Ground-state bootstrap of a double well coupled to two harmonic modes

On the whole of ℝ³, with ħ = 1, H = ½(p_x² + p_y² + p_z²) + V and
  V = 0.25(x² − 2)² + 0.5(y − x)² + (z − x)².
Bound the ground energy E₀ on both sides.

Bounds, including derived ones, are rounded outwards (lower ones down, upper ones up). Widths and growth factors come from the printed numbers, and keep two significant digits.

Expanded, V = 0.25x⁴ + 0.5x² − xy − 2xz + 0.5y² + z² + 1. The ground state is invariant under (x, y, z) → (−x, −y, −z). The partial derivatives of V are
  V_x = x³ + x − y − 2z
  V_y = −x + y
  V_z = −2x + 2z
Stationarity, ⟨[H, O]⟩ = 0, gives
  O = xp_x: ⟨p_x²⟩ = ⟨x⁴⟩ + ⟨x²⟩ − ⟨xy⟩ − 2⟨xz⟩
  O = yp_y: ⟨p_y²⟩ = −⟨xy⟩ + ⟨y²⟩
  O = zp_z: ⟨p_z²⟩ = −2⟨xz⟩ + 2⟨z²⟩
  O = xp_y − yp_x: −⟨x³y⟩ − ⟨x²⟩ + ⟨y²⟩ + 2⟨yz⟩ = 0
  O = xp_z − zp_x: −⟨x³z⟩ − 2⟨x²⟩ + ⟨xz⟩ + ⟨yz⟩ + 2⟨z²⟩ = 0
So E₀ = ⟨ε⟩, with ε = 0.75x⁴ + x² − 2xy − 4xz + y² + 2z² + 1.

Every state has ⟨O†O⟩ ≥ 0, and the ground state also has ⟨O†[H, O]⟩ ≥ 0, as O cannot lower its energy. For O = ∂_x + W, with a polynomial W, these are ⟨P⟩ ≥ 0 and ⟨N⟩ ≥ 0, where
  P = xV_x + W² − W_x, N = ½V_xx − 2WV_x + 0.5|∇W|², and likewise in the other variables.

From below:
  O = ∂_x + 1.4x − 0.5y − 0.8z: P₁ = x⁴ + 2.96x² − 2.4xy − 4.24xz + 0.25y² + 0.8yz + 0.64z² − 1.4
  O = ∂_y − 0.5x + 0.8y − 0.2z: P₂ = 0.25x² − 1.8xy + 0.2xz + 1.64y² − 0.32yz + 0.04z² − 0.8
  O = ∂_z − 0.8x − 0.2y + 1.1z: P₃ = 0.64x² + 0.32xy − 3.76xz + 0.04y² − 0.44yz + 3.21z² − 1.1
  ε − 0.5P₁ − 0.5P₂ − 0.5P₃ = 0.25x⁴ − 0.925x² − 0.06xy − 0.1xz + 0.035y² − 0.02yz + 0.055z² + 2.65
This equals 1.6 + Σ vᵀGv, where the positive pivots of G's Gaussian elimination show that it is a sum of squares:
  v = (x², 1), G = [0.25, −0.509; −0.509, 1.05], pivots ≈ 0.25, 0.014
  v = (z, y, x), G = [0.055, −0.01, −0.05; −0.01, 0.035, −0.03; −0.05, −0.03, 0.093], pivots ≈ 0.055, 0.033, 0.0015
Hence E₀ ≥ 1.6.

Give weight 1 to x and weight 2 to y, z and each momentum. Both conditions, for all O up to a total weight, and stationarity, for products of two such O, form a semidefinite program in the moments. Its least and greatest ⟨H⟩ bound E₀, and its duals are checked exactly. The width between the bounds is relative to the zero-point energy, E₀ − min V ≈ 2.25.

constraints | free moments | lower | upper | width | seconds
⟨V⟩ with position moments only | 7 | 0 | none | — | 0.02
weight 2, without ⟨O†[H, O]⟩ ≥ 0 | 6 | 1.67 | none | — | 0.02
weight 2 (8 operators) | 6 | 1.67 | 2.41 | 0.33 | 0.04
weight 3 (14 operators) | 15 | 2.164 | 2.41 | 0.11 | 0.07
weight 4 (35 operators) | 31 | 2.25064 | 2.270 | 0.0086 | 0.3
weight 5 (56 operators) | 69 | 2.251287 | 2.25160 | 1.4×10⁻⁴ | 2
weight 6 (112 operators) | 107 | 2.25130103 | 2.25130105 | 8.9×10⁻⁹ | 12

Trial states give E₀ ≤ 2.47 (Hartree product) and E₀ ≤ 2.2513021 (24 oscillator states a variable). The bootstrap's upper bound passes the first at weight 2.

With constraints left out at weight 5, each bound's distance from the opposite end of the best interval, [2.25130103, 2.25130105], grows by the factor in brackets:

restriction | lower | upper
momenta appear in no product | 2.181 (×5000) | 2.38 (×430)
no product of two momenta | 2.2478 (×250) | 2.291 (×130)
no O of weight 5 acts on x | 2.25064 (×47) | 2.270 (×63)
no O of weight 5 acts on y | 2.25112 (×13) | 2.2580 (×22)
no O of weight 5 acts on z | 2.25113 (×12) | 2.2594 (×27)

The same constraints bound other means. The further columns are uncertified.

mean of | certified at weight 5 | a loose optimum at weight 2, without ⟨O†[H, O]⟩ ≥ 0 | Hartree product state
x² | [1.2718, 1.2730] | 2.024 | 1.58
y² | [1.4872, 1.4889] | 2.18 | 1.87
z² | [1.3923, 1.3938] | 2.10 | 1.72
xy | [1.0523, 1.0537] | 1.76 | 1.37
yz | [1.0108, 1.0124] | 1.71 | 1.37
xz | [1.0937, 1.0951] | 1.82 | 1.37
x⁴ | [2.9162, 2.9198] | 4.096 | 3.70
p_x² | [0.94816, 0.94888] | 0.72 | 1.18

The loose optimum has ⟨x⁴⟩/⟨x²⟩² = 1.00, as if |x| took a single value, while the true ratio is in [1.799, 1.806]. The variance of x is at least 1.271, so the dipole sum rule makes its polarizability at least 4 × 1.271² ≥ 6.461. The harmonic approximation min V + ½Σω, with min V ≈ 0 and ω ≈ 0.83, 1.21, 2.80, gives 2.42, which is provably too high.